Lower bounds from spin-reflection positivity for a Möbius ladder with 8 rungs in the attractive Hubbard model

The 16 sites have one orbital each, and the 24 bonds are 1–2–…–16, 1–9, 1–16, 2–10, 3–11, 4–12, 5–13, 6–14, 7–15 and 8–16. The Hamiltonian is H = −t Σ hᵢⱼ + U Σ nᵢ↑nᵢ↓, where hᵢⱼ = Σσ (c†ᵢσ cⱼσ + h.c.) hops along a bond. Here t = 1 and U = −6, so energies are in units of t.

E(N) is the lowest energy of this finite lattice model with N electrons. We certify E(4) and its even neighbours.

Bounds are rounded outwards (lower ones down, upper ones up), unless marked ≈. Differences and percentages come from the printed numbers.

Every multiplet of 4 electrons has a state with two of each spin. Its amplitudes form a 120×120 matrix W, indexed by the up and down occupations a and b. H acts as L(W) = TW + WT + D∘W, where T is the one-body operator for two spinless fermions, ∘ multiplies entries and D(a, b) = −6a·b. So D is minus a Gram matrix.

Replacing a Hermitian W by |W| can't raise that term and changes no other, so some lowest state has W₀ ⪰ 0 (Lieb). If W ≻ 0 and L(W) ⪰ eW, then E(4) tr(W₀W) = tr(W₀L(W)) ≥ e tr(W₀W). This matrix form of Barta's bound needs only 120×120 factorizations for 14,400 amplitudes. The one-electron levels are −3, −2.414 (twice), −1 (twice), −0.848 (twice), 0.235 (twice), 0.414 (twice), 1, 1.765 (twice) and 2.848 (twice). W = 1 has L(W) = 2T − 12, so the lowest two give e ≈ 2×(−5.414) − 12 = −22.828. The best determinant found gives −14.15651 and a converged Lanczos vector −15.84429. Errors below are measured from the latter, as shares of the correlation energy between the two, 1.68778.

The matrix exp(−βT) is a number-projected BCS state, and multiplying its entries by exp(−gD), a Gutzwiller factor, keeps it positive. With tr W² = 1 and δ = 10⁻⁷ added to the diagonal, the largest e and the Rayleigh quotient bracket E(4) (a dash is below −100):

β | g = 0 | g = 0.05 | g = 0.1 | g = 0.2 | g = 0.3
0.15 | [−19.2, −14.5] | [−19.9, −14.0] | [−20.5, −13.6] | [−21.4, −12.9] | [−22.0, −12.5]
0.3 | [−20.8, −15.44] | [−17.9, −15.17] | [−18.7, −14.6] | [−20.1, −13.7] | [−21.2, −13.0]
0.4 | [−36, −15.49] | [−16.9, −15.52] | [−17.8, −15.17] | [−19.4, −14.1] | [−20.7, −13.2]
0.7 | [–, −14.7] | [−28, −15.53] | [−16.36, −15.73] | [−17.8, −14.99] | [−19.4, −13.9]
1.5 | [–, −13.3] | [−40, −14.4] | [−23.9, −15.22] | [−18.4, −15.49] | [−18.5, −14.5]
3 | [–, −12.8] | [−47, −13.8] | [−30, −14.7] | [−23.6, −15.39] | [−23.5, −14.7]

The best lower bound here, at β = 0.7 and g = 0.1, errs by 31%, and the best upper bound, at the same point, by 6.8%. Lanczos vectors grown from W = 1 needn't be positive, so δ is tuned for their lower bounds.

steps | least eigenvalue of W | δ | E(4) ≥ | error | E(4) ≤ | error
4 | −0.004 | 0.03 | −16.89 | 62% | −15.597 | 15%
8 | 0.007 | 0.01 | −16.52 | 40% | −15.812 | 1.9%
12 | 0.003 | 0.003 | −16.35 | 30% | −15.8422 | 0.12%
16 | 0.004 | 3×10⁻⁴ | −15.884 | 2.4% | −15.84426 | 0.0018%

After 48 Lanczos steps, W's eigenvalues begin 0.457, 0.457, 0.231, 0.197 and 0.197. With δ = 10⁻⁷ it proves −15.84431 ≤ E(4) ≤ −15.84429, in 0.05 s. Other sectors go the same way.

N | size of W | free electrons | E(N) ≥ | E(N) ≤ | E(N) − E(N − 2)
2 | 16 | −6.000 | −7.9949 | −7.9948 | –
4 | 120 | −10.828 | −15.8444 | −15.8442 | [−7.8496, −7.8493]
6 | 560 | −15.656 | −23.4314 | −23.4313 | [−7.5872, −7.5869]

So at N = 4 the next pair costs 0.2621 to 0.2627 more than the last, against 0.000 for free electrons.